A parabolic quantum dot with Dresselhaus coupling in a magnetic field

An electron in the continuum plane has H = ½π² + 4.5r² + (1/3)(σ_xπ_x − σ_yπ_y) + ½σ_z, with π = p + 1.25(−y, x) for a field B = 2.5, Pauli matrices σ and ħ = m = e = 1. Enclose E, the second level with J = L_z − σ_z/2 = 3/2.

Bounds, including intermediate ones, are rounded outwards (lower ones down, upper ones up). Relative gaps and percentages come from the printed numbers.

The Fock–Darwin frequencies are Ω = √(9 + 1.5625) = 3.25 and Ω ± B/2 = 4.5 and 2. With n₊ and n₋ circular quanta, L_z = n₊ − n₋ and the energy is 3.25 + 4.5n₊ + 2n₋ + ½σ_z. The coupling raises n₊ while turning ↓ to ↑, with the squared element (1/3·4.5)²(n₊ + 1)/3.25 = (9/13)(n₊ + 1), and raises n₋ while turning ↑ to ↓, with (16/117)(n₋ + 1). The sector is a chain with energies aᵢ and bonds bᵢ from i to i + 1:
i | n₊, n₋, spin | aᵢ | bᵢ²
0 | 1, 0, ↓ | 7.25 | 18/13
1 | 2, 0, ↑ | 12.75 | 16/117
2 | 2, 1, ↓ | 13.75 | 27/13
3 | 3, 1, ↑ | 19.25 | 32/117
4 | 3, 2, ↓ | 20.25 | 36/13
5 | 4, 2, ↑ | 25.75 | 16/39
6 | 4, 3, ↓ | 26.75 | 45/13
7 | 5, 3, ↑ | 32.25 | 64/117

Cutting the chain gives upper bounds. For lower bounds, Cauchy–Schwarz trades each bond b of the tail for shifts −w and −b²/w of its two sites. If the tail then stays above ε, there are at most as many levels below ε as negative pivots dᵢ = aᵢ − ε − bᵢ²/dᵢ₊₁.

Keep 3 sites, with w alternating between 0.33 and 0.039 from b₂ on. Site 3 becomes 19.25 − 0.039 − (27/13)/0.33 ≥ 12.917, and site 4 becomes 20.25 − 0.33 − (32/117)/0.039 ≥ 12.907. Every two sites these rise by 4.4 and 3.0. At ε = 12.784:
  d₂ = 0.966 − 0.33 ≈ 0.636
  d₁ = −0.034 − (16/117)/0.636 ≈ −0.24902
  d₀ = −5.534 + (18/13)/0.24902 ≈ 0.026
With one negative pivot, E ≥ 12.784. The plain cut at ε = 12.847 has
  d₂ = 0.903
  d₁ = −0.097 − (16/117)/0.903 ≈ −0.24844
  d₀ = −5.597 + (18/13)/0.24844 ≈ −0.024
With two negative pivots, E ≤ 12.847.

Keep 6 sites, with w alternating between 0.03 and 0.18 from b₅ on. Site 6 becomes 26.75 − 0.18 − (16/39)/0.03 ≥ 12.894786324, and site 7 becomes 32.25 − 0.03 − (45/13)/0.18 ≥ 12.989230769. Every two sites these rise by 1.9 and 2.7. At ε = 12.786505430:
  d₅ = 12.96349457 − 0.03 ≈ 12.93349457
  d₄ = 7.46349457 − (36/13)/12.93349457 ≈ 7.249381458
  d₃ = 6.46349457 − (32/117)/7.249381458 ≈ 6.42576662382
  d₂ = 0.96349457 − (27/13)/6.42576662382 ≈ 0.640276625977
  d₁ = −0.03650543 − (16/117)/0.640276625977 ≈ −0.250088327148
  d₀ = −5.53650543 + (18/13)/0.250088327148 ≈ 0.000000014
With one negative pivot, E ≥ 12.786505430. The plain cut at ε = 12.786505462 has
  d₅ = 12.963494538
  d₄ = 7.463494538 − (36/13)/12.9635 ≈ 7.249877
  d₃ = 6.463494538 − (32/117)/7.249877 ≈ 6.42576917
  d₂ = 0.963494538 − (27/13)/6.42576917 ≈ 0.640276722
  d₁ = −0.036505462 − (16/117)/0.640276722 ≈ −0.2500883271
  d₀ = −5.536505462 + (18/13)/0.2500883271 ≈ −0.000000017
With two negative pivots, E ≤ 12.786505462.

In exact arithmetic, with gaps relative to the oscillator energy 3.25:
sites | first w | lower | upper | relative gap | seconds
2 | 0.22 | 12.78 | 13.00 | 0.068 | 0.04
3 | 0.33 | 12.784 | 12.847 | 0.019 | 0.04
4 | 0.038 | 12.78650 | 12.78696 | 1.4e-4 | 0.04
5 | 0.22 | 12.786505 | 12.786519 | 4.3e-6 | 0.05
6 | 0.03 | 12.786505430 | 12.786505462 | 9.8e-9 | 0.05

The eigenstate's weights on sites 0 to 5 are about 0.0324, 0.7165, 0.2390, 0.0120, 6.3e-5 and 1.0e-6 (uncertified). They give ⟨σ_z⟩ ≈ 0.457. Second-order perturbation theory from site 1 gives 12.75 + (18/13)/5.5 − (16/117)/1 ≈ 12.8650, which is above the best upper bound by 2.4% of 3.25.

The lowest level at six values of J:
J | without the coupling | lower | upper
3/2 | 7.25 | 7.00798 | 7.00799
1/2 | 2.75 | 2.62643 | 2.62644
−1/2 | 3.75 | 3.61698 | 3.61699
−3/2 | 5.75 | 5.50945 | 5.50946
−5/2 | 7.75 | 7.41670 | 7.41671
−7/2 | 9.75 | 9.33392 | 9.33393
Of these, J = 1/2 is the lowest. Any other J has n₊ ≥ 2 or n₋ ≥ 4, so its quanta carry at least 8. Completing squares with a share 0.15 of that energy absorbs the coupling, and leaves at least 3.25 + 0.85·8 + min(−0.5 − (2/13)/0.15, 0.5 − (8/117)/0.15) ≥ 8.524, so J = 1/2 is the ground state.